Two unequal rooms joined by two doors

The hard box 0 < x < 20, 0 < y < 9 has a thin hard wall at x = 12, open for 0 < y < 5 and 6 < y < 8. Bound the lowest levels of the continuum −∇².

Bounds, including those on the lowest level's shift, are rounded outwards (lower ones down, upper ones up). Gaps, percentages and the shift come from the printed numbers.

Without the wall, the first levels are 481π²/32400 = 0.1465 and 181π²/8100 = 0.2205. With the doors shut, the first is 25π²/1296 = 0.190386. At energy E, the mode sin qy with q = mπ/9 has κ = √(q² − E), and with unit value at the wall and zero at both ends, its slope drops there by D = κ(coth 12κ + coth 8κ).

Weinstein's method lowers the levels by relaxing ψ = 0 on the wall to the single condition ∫gψ dy = 0. Take g = 12 on (5, 5.25), 5 on (5.25, 5.75), 8 on (5.75, 6), 4 on (8, 8.25) and 1 on (8.25, 9), so that G = ∫g sin qy dy = [12 cos(5q) − 7 cos(21q/4) + 3 cos(23q/4) − 8 cos(6q) + 4 cos(8q) − 3 cos(33q/4) − cos(9q)]/q. At E = 0.178:

m | κ | D | G | G²/D ≤
1 | 0.236966i | −0.8513 | 7.446 | −65.12
2 | 0.5562 | 1.1126 | −5.2660 | 24.93
3 | 0.9584 | 1.917 | −2.799 | 4.09
4 | 1.331 | 2.662 | 5.276 | 10.46
5 | 1.6936 | 3.387 | 0.907 | 0.25
6 | 2.0515 | 4.103 | −6.876 | 11.53
7 | 2.407 | 4.814 | 4.937 | 5.07
8 | 2.7605 | 5.521 | 1.255 | 0.29
9 | 3.113 | 6.226 | −3.199 | 1.65
10 | 3.465 | 6.930 | −0.319 | 0.02

The later terms add at most 6.04, for a total of at most −0.79. A negative total means that the constraint removes the one level below E, so λ₁ ≥ 0.178. From above, let ψ solve −∇²ψ = Eψ in each room. Across the doors it is piecewise linear, with 0 at the ends and 6 at 2.5, 5 at 4.5, 2 at 6.5, 2 at 7 and 2 at 7.5. Its transform is F = [29/10 sin(5q/2) + 19/2 sin(9q/2) − 10 sin(5q) − 4 sin(6q) + 4 sin(13q/2) + 4 sin(15q/2) − 4 sin(8q)]/q². At E = 0.18:

m | κ | D | F | F²D ≤
1 | 0.24115i | −1.0435 | 17.2794 | −311.5
2 | 0.5544 | 1.109 | 10.070 | 112.5
3 | 0.9574 | 1.915 | 2.869 | 15.8
4 | 1.330 | 2.660 | −4.6373 | 57.3
5 | 1.693 | 3.386 | −0.619 | 1.3
6 | 2.051 | 4.102 | 2.981 | 36.5
7 | 2.4063 | 4.813 | −2.565 | 31.7
8 | 2.760 | 5.520 | −0.290 | 0.5
9 | 3.113 | 6.226 | 1.256 | 9.9
10 | 3.465 | 6.930 | 0.638 | 2.9

The later terms add at most 35.7, for a total of at most −7.4. This has the sign of ∫|∇ψ|² − Eψ², so λ₁ ≤ 0.18. With several functions of each kind the sums become matrices, whose negative eigenvalues count the levels. The first row below starts afresh, with a constant g on each piece of wall and a single hat function in each door, and later rows subdivide these, most finely near the wall's tips.

functions g, ψ | λ₁ | λ₂ | λ₃ | λ₄ | λ₁'s gap/shift | time
2, 2 | 0.1775 to 0.1829 | 0.2439 to 0.2538 | 0.3620 to 0.3702 | 0.516 to 0.527 | 46% | 0.2 s
7, 8 | 0.1781 to 0.1794 | 0.2449 to 0.2470 | 0.3628 to 0.3647 | 0.5194 to 0.5234 | 11% | 0.2 s
14, 16 | 0.17843 to 0.17870 | 0.2454 to 0.2459 | 0.3632 to 0.3636 | 0.5198 to 0.5205 | 2.3% | 0.3 s
31, 34 | 0.178532 to 0.178559 | 0.2455 to 0.2457 | 0.3633 to 0.3635 | 0.5199 to 0.5200 | 0.23% | 0.6 s

The shift of λ₁ from the shut room is 0.01182 to 0.01186, and the table divides by the first. That is 27% of what removing the wall would give, with 78% of it open.